Sharing the kinetic energy among the terms of the potential −4/√r + 4√r + r⁴

In the continuum in three dimensions, H = −∇² + V(r) (ħ = 1, mass ½), with V(r) = −4/√r + 4√r + r⁴. Bound the lowest level E for ℓ = 0, ℓ = 4 and ℓ = 6 by splitting H into three one-term problems. Errors, in brackets, are relative to the kinetic energy.

Bounds are rounded outwards (lower ones down, upper ones up), and the scaled levels ε are rounded down. Errors come from the printed numbers.

Give each term a share x of T = −∇². The lowest level of a sum is at least the sum of the lowest levels, which by scaling are 4^(4/3) ε/x^(1/3) for −4/√r, 4^(4/5) x^(1/5) ε for 4√r and x^(2/3) ε for r⁴. Each ε is the level for coefficients of unit size. It depends on λ, where the centrifugal term is (λ² − ¼)/r². Validated node counts bound ε from below. The best shares make ⟨T⟩ equal in the pieces' own ground states. Next, λ²/r² can have its own shares y, so that a piece's kinetic part is proportional to x(−d²/dr² − 1/(4r²)) + yλ²/r², and its own λ is λ√(y/x). The best y make the pieces agree on ⟨1/r²⟩ too. Moments are uncertified, as is a piece's slack, which is its energy in the true state minus its lowest level. Errors are measured from the middle of the true level's interval.

For ℓ = 0, λ = 0.5, and the true level has 2.4626 < E < 2.4627, ⟨T⟩ ≈ 3.53 and ⟨1/r²⟩ ≈ 5.18. With ε = −0.438042, 1.83339 and 3.79967, equal shares give −4.011 + 4.461 + 1.827, or E ≥ 2.27 (5.5%), and ⟨T⟩ ≈ 4.01, 2.68 and 3.65. Shares 0.371, 0.241 and 0.388 give −3.871 + 4.181 + 2.021, or E ≥ 2.33 (3.8%), with ⟨T⟩ ≈ 3.48, 3.47 and 3.47, and ⟨1/r²⟩ ≈ 6.17, 5.28 and 4.19. With both kinds of share:
term | x | y | own λ | ε | level | ⟨1/r²⟩ | share of slack
−4/√r | 0.28 | 0.506 | 0.67215 | −0.398432 | −3.8671 | 5.28 | 49%
4√r | 0.23 | 0.244 | 0.51499 | 1.84173 | 4.1612 | 5.29 | 10%
r⁴ | 0.49 | 0.25 | 0.35714 | 3.36866 | 2.0937 | 5.28 | 41%
This sums to E ≥ 2.387 (2.1%), so y removes 43% of the error. The radial function exp(−½(r/b)²) has ⟨H⟩ ≈ 1.5/b² − 4.09106/√b + 4.1482√b + 3.75b⁴. At b = 0.656 that is 3.4856 − 5.0511 + 3.3598 + 0.6945, so E ≤ 2.489 (0.75%). The radial function exp(−½(r/b)^1.8) has ⟨H⟩ ≈ 1.24122/b² − 3.93433/√b + 4.33243√b + 5.79083b⁴. At b = 0.592 that is 3.5416 − 5.1134 + 3.3334 + 0.7113, so E ≤ 2.473 (0.29%).

For ℓ = 4, λ = 4.5, and the true level has 20.81984 < E < 20.81985, ⟨T⟩ ≈ 13.6 and ⟨1/r²⟩ ≈ 0.536. With ε = −0.159171, 3.21233 and 19.3012, equal shares give −1.46 + 7.82 + 9.28, or E ≥ 15.6 (38%), and ⟨T⟩ ≈ 1.46, 4.69 and 18.6. Shares 0.0625, 0.0882 and 0.8493 give −2.54674 + 5.99186 + 17.30979, or E ≥ 20.754 (0.48%), with ⟨T⟩ ≈ 13.6, 13.6 and 13.6, and ⟨1/r²⟩ ≈ 0.590, 0.570 and 0.530. With both kinds of share:
term | x | y | own λ | ε | level | ⟨1/r²⟩
−4/√r | 0.021 | 0.0721 | 8.3382 | −0.109592 | −2.52224 | 0.536
4√r | 0.048 | 0.0986 | 6.4496 | 3.64143 | 6.01407 | 0.536
r⁴ | 0.931 | 0.8293 | 4.2471 | 18.1682 | 17.32254 | 0.536
This sums to E ≥ 20.8143 (0.041%), so y removes 92% of the error. The radial function r⁴ exp(−½(r/b)^2.3) has ⟨H⟩ ≈ 7.872648/b² − 2.93053/√b + 5.5201√b + 17.21232b⁴. At b = 0.761 that is 13.59413 − 3.35934 + 4.81548 + 5.77269, so E ≤ 20.8230 (0.023%).

For ℓ = 6, λ = 6.5, and the true level has 30.84744 < E < 30.84745, ⟨T⟩ ≈ 19.9 and ⟨1/r²⟩ ≈ 0.400. With ε = −0.127737, 3.65155 and 28.8151, equal shares give −1.17 + 8.89 + 13.85, or E ≥ 21.5 (47%), and ⟨T⟩ ≈ 1.17, 5.33 and 27.7. Shares 0.0398, 0.0641 and 0.8961 give −2.3756 + 6.3899 + 26.7829, or E ≥ 30.797 (0.25%), with ⟨T⟩ ≈ 19.9, 19.9 and 19.9, and ⟨1/r²⟩ ≈ 0.430, 0.420 and 0.398. With both kinds of share:
term | x | y | own λ | ε | level | ⟨1/r²⟩
−4/√r | 0.012 | 0.0443 | 12.489 | −0.0850128 | −2.35778 | 0.400
4√r | 0.033 | 0.07 | 9.4668 | 4.18565 | 6.41377 | 0.400
r⁴ | 0.955 | 0.8857 | 6.2597 | 27.6236 | 26.78855 | 0.400
This sums to E ≥ 30.8445 (0.015%), so y removes 94% of the error. The radial function r⁶ exp(−½(r/b)^2.4) has ⟨H⟩ ≈ 12.39968/b² − 2.78829/√b + 5.78167√b + 23.0589b⁴. At b = 0.789 that is 19.91849 − 3.13906 + 5.13561 + 8.93607, so E ≤ 30.8512 (0.019%).